10 repelling beads joined by 9 springs into a star with arms of 2, 2, 2 and 3 springs

Classical beads a to j move in a plane. Each of the springs ab, bc, cd, cf, ch, de, fg, hi, ij has the energy r²/2, and each of the 45 pairs of beads adds −ln r, r being their distance. Springs can cross. Enclose the lowest energy E₀.

Bounds are rounded outwards (lower ones down, upper ones up), the best c down, and energies in other dimensions up. Unless stated otherwise, gaps come from the printed bounds.

For any w > 0, −ln r ≥ m(w) − wr²/2 with m = (1 + ln w)/2, and equality at w = 1/r². Giving each pair a weight w leaves Σ m(w) plus a quadratic form in the positions, with the matrix Ω = L − L(w), where L is the springs' graph Laplacian and L(w) that of the weights. So Ω ⪰ 0 proves E₀ ≥ Σ m(w).

Equal weights. The degrees are 1, 2, 4, 2, 1, 2, 1, 2, 2, 1, and det(λ − L) = λ(λ − 2)(λ² − 3λ + 1)²(λ⁴ − 10λ³ + 30λ² − 28λ + 5). Its lowest nonzero root, 0.23179, must cover the eigenvalue 10w of L(w), so w = 0.02317 (rounded down) and E₀ ≥ −62.22.

Paths. There are 9, 11, 13, 9, 3 pairs at graph distances D = 1, 2, 3, 4, 5. Try w = c/D². By Cauchy–Schwarz a pair's r² is at most D times the sum of r² along a shortest path, so it loads each spring there by c/D, shared equally among such paths. The loads, divided by c, are
ch: 1 + 4/2 + 7/3 + 6/4 + 3/5 = 7.4333
bc cd cf: 1 + 4/2 + 6/3 + 4/4 + 1/5 = 6.2
hi: 1 + 2/2 + 4/3 + 6/4 + 3/5 = 5.4333
ab de fg: 1 + 1/2 + 3/3 + 3/4 + 1/5 = 3.45
ij: 1 + 1/2 + 1/3 + 3/4 + 3/5 = 3.1833
Loads up to 1 keep Ω ⪰ 0, so c ≈ 0.1345. The unrounded c gives m ≈ −0.5030, −1.1961, −1.6016, −1.8893, −2.1124 and E₀ ≥ −61.85. Testing Ω directly allows c = 0.2043, for −52.45.

Free weights. E is convex in the Gram matrix of the beads, so its minimum in 9 dimensions is easy to find, and its unrounded distances give the best w, here rounded down.
pairs | D | r | w | m | r in 2D
ab de fg | 1 | 1.711 | 0.341 | −0.0379 | 1.71–1.74
bc cd cf | 1 | 2.517 | 0.157 | −0.4258 | 2.47–2.56
ch | 1 | 2.984 | 0.112 | −0.5946 | 3.00
hi | 1 | 2.375 | 0.177 | −0.3658 | 2.39
ij | 1 | 1.636 | 0.373 | 0.0069 | 1.64
ac ce cg | 2 | 4.227 | 0.0559 | −0.9421 | 4.17–4.30
bd bf df | 2 | 3.973 | 0.0633 | −0.8799 | 3.35–4.90
bh dh fh | 2 | 4.628 | 0.0466 | −1.0331 | 4.09–5.57
ci | 2 | 5.359 | 0.0348 | −1.1791 | 5.39
hj | 2 | 4.011 | 0.0621 | −0.8895 | 4.03
ad af be bg dg ef | 3 | 5.418 | 0.034 | −1.1907 | 4.62–6.60
ah eh gh | 3 | 6.108 | 0.0268 | −1.3097 | 5.43–7.30
bi di fi | 3 | 6.793 | 0.0216 | −1.4175 | 6.17–7.96
cj | 3 | 6.995 | 0.0204 | −1.4461 | 7.03
ae ag eg | 4 | 6.653 | 0.0225 | −1.3971 | 5.62–8.28
ai ei gi | 4 | 8.093 | 0.0152 | −1.5932 | 7.21–9.69
bj dj fj | 4 | 8.352 | 0.0143 | −1.6237 | 7.71–9.60
aj ej gj | 5 | 9.565 | 0.0109 | −1.7595 | 8.60–11.34
Ω has the diagonal 0.437, 1.225, 3.194, 1.225, 0.437, 1.225, 0.437, 1.429, 1.305, 0.469, and exact elimination finds only the positive pivots 0.437, 0.232, 0.701, 0.848, 0.002, 0.724, 0.002, 0.203, 0.02. So E₀ ≥ −48.88. Weights of 14 digits (<0.01 s) give −48.82, and with the best of 150 descents in 2D,
−48.82 ≤ E₀ ≤ −48.11.

Relative to the spring energy, which the virial theorem fixes at 22.5, the gap is 63% with equal weights, 61% with paths, 19% with the best c and 3.2% with free weights. The relaxed optimum spans 3 dimensions (numerically), with Σx² = 94.3, 30.0, 30.0 along its principal axes. The trial has Σx² = 108, 46.3. Of the gap, from unrounded values, 0.1% is the quadratic form Ω, and the tangents lose 99.9%, led by the rows of ad (24.1%), ae (15.2%) and bd (14.6%). The best energies found in 1D (−41.47) and in 3D (−48.81) obey the same bound.